Eight electrons in a three-dimensional parabolic dot

N = 8 electrons have H = Σ½(pᵢ² + rᵢ²) + ΣV(rᵢⱼ) on ℝ³, in oscillator units, with V = 1/r for each of 28 pair distances r. This is Hooke's atom with ω = 1 in atomic units. E is the ground-state energy.

Bounds are rounded outwards (lower ones down, upper ones up). Gaps come from the printed numbers.

Filling shells gives 2 × 1.5 + 6 × 2.5 = 18 for V = 0, of which 16.5 is internal. Keeping fractions x of the internal kinetic energy and y of the trap leaves 16.5√(xy).

Tangent: convexity in r² gives 1/r ≥ 3/(2 × 2.55) − r²/(2 × 2.55³). Over 28 pairs that uses 8 × 1/2.55³ = 0.48247 of the trap, so E ≥ 1.5 + 16.5√0.51753 + 42/2.55, at least 29.84.

Pairs: give them 0.4 of the kinetic energy and 0.71 of the trap, as 0.8p²/8 + 0.71r²/16 + 1/r each. Its levels are certified to be at least 0.7886 if even and 0.8290 if odd, and the Young diagram [2⁴] allows the most even pairs, (28 − 8)/2 = 10. So E ≥ 1.5 + 16.5√(0.6 × 0.29) + 10 × 0.7886 + 18 × 0.8290 ≥ 31.19. Giving them everything, as Hall and Post do, yields 31.09.

Onsager: centre a countercharge 8 on the centre of mass, ρ = 0, filling a ball of radius 2.55. Its potential is at least 12(1 − ρ²/19.5075)/2.55, and its self-energy is 38.4/2.55. Spreading each electron in a ball of radius 2.55/∛8 costs at most 0.9∛8/2.55. As field energy is positive, ΣV + 0.48247 × ½Σρᵢ² ≥ 1 × (22.588 − 5.647) up to rounding, so E ≥ 1.5 + 16.5√0.51753 + 16.941, at least 30.31.

From above, take the closed-shell determinant at internal frequency Ω. By relative quanta q, with 1/r in units of √(Ω/2π):
q | pairs | ⟨1/r⟩ | product
0 | 7 | 2 | 14.000
1 | 18 | 4/3 | 24.000
2 | 3 | 7/6 | 3.500
The sum is 41.500, so the energy is 1.5 + 8.25(Ω + 1/Ω) + 16.556√Ω, and Ω = 0.67 gives E ≤ 32.90.

Relative to the shift 32.90 − 18, the gaps are 21% for the tangent, 11% for pairs and 17% for Onsager, so 31.19 ≤ E ≤ 32.90.

For other N:
N | free | tangent point | tangent bound | radius | Onsager | Ω | upper
4 | 8 | 2.3 | 10.73 | 2.35 | 10.60 | 0.78 | 11.53
7 | 15.5 | 2.5 | 24.50 | 2.5 | 24.72 | 0.69 | 26.86
9 | 21.5 | 2.65 | 36.24 | 2.6 | 37.02 | 0.66 | 40.09
16 | 46 | 3 | 89.90 | 2.95 | 94.61 | 0.59 | 101.09